Zero-point isotope shift between ²⁰⁶Pb¹⁹F and ²⁰⁸Pb¹⁹F

The ²Π state of ²⁰⁶Pb¹⁹F, not rotating and with electron spin ignored, is modelled in cm⁻¹ on the whole line by

H = −2.4810535 d²/dx² + V, V = 25950y² + 100y³ + 2300y⁴ − 500y⁵, y = 1 − e⁻ˣ < 1.

Here x = 1.6(r − 2.072) for a bond length r in Å, and the reduced mass 17.394035 u gives the kinetic coefficient K = 2.4810535. V was fitted to B3LYP/def2-TZVPP energies from 1.85 to 2.42 Å (rms error 3 cm⁻¹ about its unrounded minimum) and made to keep a single well outside that range; the rounded numbers define H.

For ²⁰⁸Pb¹⁹F (reduced mass 17.408187 u) V is the same and K = 2.4790365. With E(K) the lowest eigenvalue, bound Δ = E(2.4810535) − E(2.4790365), and the rms spread of r in ²⁰⁶Pb¹⁹F. All claims are about this model, not about experiment.

Bounds, including derived ones and any figure marked "at least", are rounded outwards (lower ones down, upper ones up). Percentages of Δ come from the printed bounds, and ⟨V⟩ is the printed upper bound less the kinetic energy.

Sturm's theorem gives V ≥ 25970(y + 9×10⁻⁶)² − 0.05, a Morse curve, so at each K used below

E(K) ≥ 1.000009√(25970K) − K/4 − 0.05.

This is 253.168 for ²⁰⁶Pb¹⁹F and 253.065 for ²⁰⁸Pb¹⁹F. The state exp(−px − be⁻ˣ) has kinetic energy Kp/2. For ²⁰⁶Pb¹⁹F, p = 101.9 and b = 102.4 give 126.409676 and ⟨V⟩ ≈ 126.875632, so E ≤ 253.285308, with energy variance 0.07903. For ²⁰⁸Pb¹⁹F, p = 101.9 and b = 102.4 give 126.306910 and ⟨V⟩ ≈ 126.875631, so E ≤ 253.182541, with energy variance 0.1031. From V ≥ 26000y² − 1, the next levels are at least 755.3 and 755. Temple's inequality subtracts 0.07903/502.01 and 0.1031/501.82, leaving the lower bounds 253.285149 and 253.182335.

Subtracting gives −0.02 ≤ Δ ≤ 0.23 with the Morse bound, which does not even fix the sign. But H is linear in K, so E(K) is concave, and the slope Δ/0.002017 lies between those of chords reaching a distance h further out on either side, to fictitious masses. Errors in E are then multiplied by 0.002017/h, while curvature costs more as h grows. With h = 0.1, the Morse formula gives E(2.5810535) ≥ 258.208 and E(2.3790365) ≥ 247.92, so

(258.208 − 253.285308)/0.1 ≤ Δ/0.002017 ≤ (253.182541 − 247.92)/0.1, or 0.0992 ≤ Δ ≤ 0.1062.

The table repeats this with three grades of bound on E, each also calculated at the fictitious masses. The last multiplies the trial state by a sextic in y (5 ms per mass), which gives [253.2852634, 253.2852635] and [253.1824714, 253.1824715] for the two real ones.

Δ from | Morse | Temple | Temple, 7 functions
subtraction | [−0.02, 0.23] | [0.10260, 0.10298] | [0.1027919, 0.1027921]
h = 1 | [0.093, 0.117] | [0.094, 0.117] | [0.094, 0.117]
h = 0.4 | [0.0982, 0.1079] | [0.0989, 0.1074] | [0.0989, 0.1074]
h = 0.1 | [0.0992, 0.1062] | [0.1017, 0.1039] | [0.1017, 0.1039]
h = 0.02 | [0.090, 0.115] | [0.10254, 0.10305] | [0.10256, 0.10303]
h = 0.005 | [0.055, 0.150] | [0.10265, 0.10295] | [0.10271, 0.10287]

With the Morse bound, chords at h = 0.1 narrow the width from 243% of Δ to 6.8%. With Temple's, chords at h = 0.005 narrow the width from 0.37% of Δ to 0.29%. With 7 functions, subtraction (0.00019% of Δ) beats the best chords (0.16%, at h = 0.005). The table's best ends give 0.1027919 ≤ Δ ≤ 0.1027921 cm⁻¹. The harmonic rule √25950·(√2.4810535 − √2.4790365) = 0.103161 is too high by at least 0.00036; less the Morse term 0.002017/4 it is 0.102657, too low by at least 0.00013.

The slope dE/dK is ⟨−d²/dx²⟩. Chords to K = 2.4810535 ± 0.002, with 11 functions, put it between 50.942 and 50.963, so Heisenberg's inequality gives Var x ≥ 1/(4·50.963). In the other direction, the sum rule Σₙ(Eₙ − E₀)|x₀ₙ|² = 2.4810535 gives Var x ≤ 2.4810535/(E₁ − E₀). From V ≥ 26000y² − 1, E₂ ≥ 1253, and Lehmann's method with 10 functions proves E₁ − E₀ ≥ 503.194. Dividing by the scale 1.6 Å⁻¹, the rms spread of r in ²⁰⁶Pb¹⁹F lies in [4.377, 4.389] pm. A grid solution has 4.383 pm, with 0.49% of the sum rule beyond n = 1 (both uncertified). The harmonic value 4.37008 pm is too low by at least 0.0069 pm.

Gaps and ratios use the printed bounds unless stated. Intermediate decimals and uncertified values are each rounded from full precision.